Consistent marginals for a spin-(1, ½, ½, 1, 3/2) Heisenberg strip with five sites, four triangles and one pendant spin per cell

Each cell n ∈ ℤ has spins aₙ, bₙ, cₙ, dₙ and fₙ of lengths 1, ½, ½, 1 and 3/2 (ħ = 1), and

H = Σₙ [aₙ·bₙ + bₙ·dₙ + aₙ·cₙ + cₙ·dₙ + aₙ·dₙ + bₙ·cₙ + cₙ·fₙ + dₙ·aₙ₊₁].

Bound the ground-state energy per cell, e, by requiring a cluster's density matrix to look translation invariant.

Gaps and percentages come from the printed, rounded numbers.

On the consecutive sites a₁, b₁, c₁, d₁, f₁, a₂, b₂ (written a₁…b₂), sharing each term equally among its copies gives

K = (1/2) (a₁·b₁ + a₂·b₂) + b₁·d₁ + a₁·c₁ + c₁·d₁ + a₁·d₁ + b₁·c₁ + c₁·f₁ + d₁·a₂,

whose translates add up to H. The lowest sectors of K begin at −4.927 for total spin 1 (42 multiplets), −5.240 for 2 (47) and −4.681 for 3 (35). So e ≥ −5.240 (bounds are verified and rounded outwards). Averaged over translations, the true state has the same reduced density matrix (marginal) on a₁b₁ and a₂b₂, and minimizing ⟨K⟩ under that condition raises the bound to −4.825. To see what matters, each row below requires one more operator to have the same mean on all its copies in the cluster. Each was picked for its gain and simplicity, from up to 13 tried at that step.

operator | copies' means in the previous optimal density matrix | e ≥ | part of the full gain so far
aₙ·bₙ | 0.50, −0.89 | −4.825 | 100%

The multipliers of these conditions add terms that cancel between translates. Rounded, they give the certificate

K′ = 0.8 a₁·b₁ + 0.2 a₂·b₂ + b₁·d₁ + a₁·c₁ + c₁·d₁ + a₁·d₁ + b₁·c₁ + c₁·f₁ + d₁·a₂.

The lowest sectors of K′ begin at −4.823 for total spin 1, −4.835 for 2 and −4.623 for 3. So e ≥ −4.835. The last row's −4.825 uses the multipliers before rounding, in a separate certificate.

Matrix-product states of bond dimension χ give e ≤ −3.853 (χ = 2), −4.373 (χ = 4), −4.440 (χ = 8), −4.466 (χ = 16) and −4.471 (χ = 32). The best product state found has −3.000, so the correlation energy is about 1.471. The table's three lower bounds impose no condition, equal means for the terms of H, and equal marginals. The gap from the third to −4.471 is given relative to the correlation energy.

best cluster tried of each length | states | no condition | terms of H | marginals | gap | time
a₁…a₂ | 432 | −4.875 | −4.875 | −4.875 | 27% | 0.5 s
a₁…b₂ | 864 | −5.240 | −4.825 | −4.825 | 24% | 0.7 s
d₁…a₃ | 5184 | −4.688 | −4.688 | −4.685 | 15% | 3 s
a₁…d₂ | 5184 | −4.863 | −4.683 | −4.649 | 12% | 5 s

Hence −4.649 ≤ e ≤ −4.471. The lower bound comes from the marginals on a₁…d₂, by a separate certificate that is not printed. On a₁…d₂, operators outside H close 16% of the gap left at −4.683.

uncertified mean | optimum on 7 spins | on 9 | trial state
aₙ·bₙ | −0.817 | −0.211 | −0.248
bₙ·dₙ | 0.163 | −0.297 | −0.248
aₙ·cₙ | 0.013 | −0.169 | −0.112
cₙ·dₙ | −0.218 | −0.052 | −0.112
aₙ·dₙ | −1.138 | −1.065 | −1.002
bₙ·cₙ | −0.049 | −0.122 | −0.147
cₙ·fₙ | −1.193 | −1.189 | −1.172
dₙ·aₙ₊₁ | −1.585 | −1.544 | −1.431